Three strictly correlated electrons in a dot of 11 squares

In the continuous plane, the density ρ is constant on unit squares, listed with their lowest corners: A (1,0) 0.2, B (2,0) 0.3, C (3,0) 0.6, D (0,1) 0.1, E (1,1) 0.2, F (2,1) 0.2, G (3,1) 0.3, H (0,2) 0.1, J (1,2) 0.1, K (2,2) 0.2, L (2,3) 0.7. Pairs at distance d repel with w = 1/d. V is the least mean repulsion of any plan, a joint distribution of the 3 positions with density ρ.

Bounds on V are rounded outwards (lower ones down, upper ones up). Gaps come from the printed numbers.

With ∫rρ = (7.5, 5.2) and ∫r²ρ = 34.60, the mean d² of a pair is at most (34.60 − 83.29/3) ≈ 6.84, which would need a fixed centre of mass. As w is falling and convex in d², V ≥ 1.147.

A plan on cell centres becomes a continuous one, with the same distances, when all particles slide together across their cells. This one gives V ≤ 1.347:
probability | cells | d² | repulsion, rounded
0.1 | ACL | 4, 10, 10 | 0.5000 + 0.3162 + 0.3162 = 1.1324
0.1 | AGL | 5, 10, 5 | 0.4472 + 0.3162 + 0.4472 = 1.2106
0.1 | BGJ | 2, 5, 5 | 0.7071 + 0.4472 + 0.4472 = 1.6015
0.1 | BGL | 2, 9, 5 | 0.7071 + 0.3333 + 0.4472 = 1.4876
0.1 | BHK | 8, 4, 4 | 0.3536 + 0.5000 + 0.5000 = 1.3536
0.1 | CDK | 10, 5, 5 | 0.3162 + 0.4472 + 0.4472 = 1.2106
0.2 | CEL | 5, 10, 5 | 0.4472 + 0.3162 + 0.4472 = 1.2106
0.2 | CFL | 2, 10, 4 | 0.7071 + 0.3162 + 0.5000 = 1.5233

For a lower bound, take any plan and round each coordinate up or down at random, independently and without bias, to a mesh of spacing h. That adds a variance of h²/6 on average, so if w″ ≤ κ the repulsion rises by at most κh²/6 for each pair and axis, or κh² in all. Lowering 1/d to (3c² − d²)/(2c³) for d < c makes κ = 2/c³. Whatever the plan, each cell's weight goes equally to its corners, giving node occupations m. So for any potential u on the nodes, the rounded plan costs at least the mesh bound, Σmu + min(repulsion − Σu), minimized over all their configurations. For h = 1 and c = 2.5, with an optimal u rounded:
y = 0, x = 1, 2, 3, 4: m = 0.05, 0.125, 0.225, 0.15; u = 0.08, 0.221, 0.236, 0.128
y = 1, x = 0, 1, 2, 3, 4: m = 0.025, 0.125, 0.225, 0.35, 0.225; u = 0.019, 0.221, 0.381, 0.4, 0.269
y = 2, x = 0, 1, 2, 3, 4: m = 0.05, 0.125, 0.175, 0.175, 0.075; u = 0.054, 0.254, 0.434, 0.451, 0.269
y = 3, x = 0, 1, 2, 3: m = 0.025, 0.05, 0.25, 0.225; u = 0, 0.185, 0.326, 0.326
y = 4, x = 2, 3: m = 0.175, 0.175; u = 0.122, 0.126
Rounded down, Σmu is 0.8352 and the minimum is 0.3104, with particles at (3, 1), (3, 1) and (2, 4).

Finer meshes, with upper bounds from sliding plans across cells of side h (the best of which stands for V in gap/V), give
h | nodes | c | mesh bound | κh², rounded up | V ≥ | V ≤ | gap/V | time
1 | 20 | 2.5 | 1.145 | 0.128 | 1.017 | 1.347 | 26% | 0.03 s
1/2 | 61 | 2.2 | 1.213 | 0.047 | 1.166 | 1.282 | 9.2% | 0.05 s
1/3 | 124 | 2 | 1.236 | 0.028 | 1.208 | 1.269 | 4.8% | 0.3 s
1/4 | 209 | 2 | 1.239 | 0.016 | 1.223 | 1.264 | 3.3% | 1 s
1/6 | 445 | 1.9 | 1.2475 | 0.0081 | 1.2394 | 1.2608 | 1.7% | 12 s

Averages over the finest plan (uncertified):
one electron in | the others' centre | nearest neighbour
A, around (1.5, 0.5) | (2.9, 2.1) | 2.1
B, around (2.5, 0.5) | (2.5, 2.3) | 1.9
C, around (3.5, 0.5) | (2.1, 2.4) | 2.0
D, around (0.5, 1.5) | (2.9, 1.9) | 2.5
E, around (1.5, 1.5) | (3.1, 2.1) | 2.1
F, around (2.5, 1.5) | (2.8, 1.9) | 1.9
G, around (3.5, 1.5) | (2.0, 1.7) | 1.9
H, around (0.5, 2.5) | (2.9, 1.3) | 2.4
J, around (1.5, 2.5) | (3.1, 1.2) | 2.2
K, around (2.5, 2.5) | (2.2, 1.1) | 2.1
L, around (2.5, 3.5) | (2.6, 1.0) | 2.3